Zero-point energy of ⁴⁰Ca⁷⁹Br from local energies

The ²Σ⁺ state of ⁴⁰Ca⁷⁹Br, not rotating and with electron spin ignored, is modelled in cm⁻¹ on the whole line by

H = −0.915 d²/dx² + V, V = 20950y² − 200y³ + 1100y⁴, y = 1 − e⁻ˣ < 1.

Here x = 1.2(r − 2.649) for a bond length r in Å, and the reduced mass 26.529 u gives the kinetic coefficient K = 0.915. V was fitted to CCSD(T)/def2-TZVPP energies from 2.37 to 2.97 Å (rms error 0.9 cm⁻¹ about its unrounded minimum) and made to keep a single well outside that range; the rounded numbers define H.

Enclose the lowest eigenvalue E₀, and test the spectroscopic formulas for ⁴⁰Ca⁷⁹Br against it. All claims are about this model, not about experiment.

Bounds, including any figure marked "at least", are rounded outwards (lower ones down, upper ones up). Slacks and percentages come from the printed numbers.

Expanding, V = 20950(x² − 1.01x³ + 0.6502x⁴ + …). Perturbation theory then gives levels Y₀₀ + ωₑ(v + ½) − ωₑxₑ(v + ½)², with ωₑ = 2√(0.915·20950) = 276.906121, ωₑxₑ = 0.856195 and Dunham's constant Y₀₀ = 0.019090.

A Morse curve D(y − η)² has levels (2v + 1)√(KD)(1 − η) − K(v + ½)². With D = 20947.5 and η = 1.5×10⁻⁵, V minus that curve is about −4.713×10⁻⁶ + 0.6284y + 2.5y² − 200y³ + 1100y⁴, which is at least −0.011 (lowest at y = −0.026). So

E₀ ≥ √(0.915·20947.5)·0.999985 − 0.915/4 − 0.011 ≥ 138.202.

For A = d/dx + W(y), H = K A†A + U with U = V − KW² + K(1 − y)dW/dy, so E₀ ≥ min U. A linear W repeats the Morse comparison. A term wy² in W would cancel the −200y³ at w ≈ −0.722, and keeps U bounded below for |w| < √(1100/0.915) = 34.7. Take

W = −0.50477 + 151.34y − 0.72y²,
U ≈ 138.243 + 0.003462y − 6.32y² − 0.5944y³ + 1100y⁴.

U has minima 138.2338 at y = −0.054 and 138.2340 at y = 0.054, so E₀ ≥ 138.233. That removes 55% of the Morse bound's slack. It is still 0.025 under the best upper bound below, 138.2579967. In an uncertified grid solution the discarded K⟨A†A⟩ accounts for 1.3×10⁻⁵ cm⁻¹, and the rest is the mean of U above the bound.

From above, take φ = exp(−150.89x − 151.4e⁻ˣ). Integrating by parts, 302.8⟨yⁿ⁺¹⟩ = (1.02 − n)⟨yⁿ⟩ + n⟨yⁿ⁻¹⟩, so ⟨y⟩ = 0.003369, ⟨y²⟩ = 0.00330273240, ⟨y³⟩ = 1.1560×10⁻⁵ and ⟨y⁴⟩ = 3.26463×10⁻⁵. The kinetic energy is 0.915·150.89/2, and

E₀ ≤ ⟨H⟩ ≈ 69.0321750 + 69.1922438 − 0.0023120 + 0.0359110, at most 138.258018.

The local energy Hφ/φ ≈ 138.293 + 2.771y − 23.59y² − 200y³ + 1100y⁴ has variance σ² = 0.016367. Also V ≥ 20960y² − 0.4, which puts E₁ above 412.9. Temple's inequality, E₀ ≥ ⟨H⟩ − σ²/(E₁ − ⟨H⟩), then lowers ⟨H⟩ by 0.016367/(412.9 − 138.258018) ≈ 0.0000596, to E₀ ≥ 138.257958.

Now multiply φ by a polynomial F(y). Any positive ψ gives Barta's bound E₀ ≥ min Hψ/ψ, which is the factorization with W = −ψ′/ψ; a linear program chooses F for it. Temple's bound uses the F of lowest energy (Ritz's). Each slack is the distance below 138.2579967, relative to the anharmonic shift |E₀ − ωₑ/2| = 0.195.

degree ≤ | Barta | slack | Temple | slack | Ritz (upper) | time
0 | 138.01 | 127% | 138.257958 | 0.020% | 138.258018 | 200 ms
2 | 138.195 | 32% | 138.257958 | 0.020% | 138.258012 | 500 ms
4 | 138.236 | 11% | 138.2579964 | 0.00015% | 138.2579967 | 600 ms
6 | 138.25777 | 0.12% | 138.2579966 | 5.1×10⁻⁵% | 138.2579967 | 800 ms
8 | 138.2579870 | 0.0050% | 138.2579966 | 5.1×10⁻⁵% | 138.2579967 | 1.3 s

Barta's certificate for degree ≤ 4 is F = 1 − 0.00516y + 0.025y² + 0.264y³ + 0.08y⁴. Its local energy dips to 138.2368 at y = −0.059 and 138.2369 at y = 0.056, while φ has an rms width of 0.057 in y. Sturm's theorem shows that neither F nor (H − 138.236)(Fφ)/φ has a root with y ≤ 1.

Barta's bound passes Temple's for φ alone at degree 8. For ⁴⁰Ca⁷⁹Br the best enclosure is 138.2579966 ≤ E₀ ≤ 138.2579967 cm⁻¹. Hence ωₑ/2 = 138.453 is too high by at least 0.19, ωₑ/2 − ωₑxₑ/4 = 138.2390 is too low by at least 0.018 and ωₑ/2 − ωₑxₑ/4 + Y₀₀ = 138.258102 is too high by at least 0.00010.

Gaps and ratios use the printed bounds unless stated. Intermediate decimals and uncertified values are each rounded from full precision. The final lower bound is the table's at degree 6, and the worked certificates are lower rungs.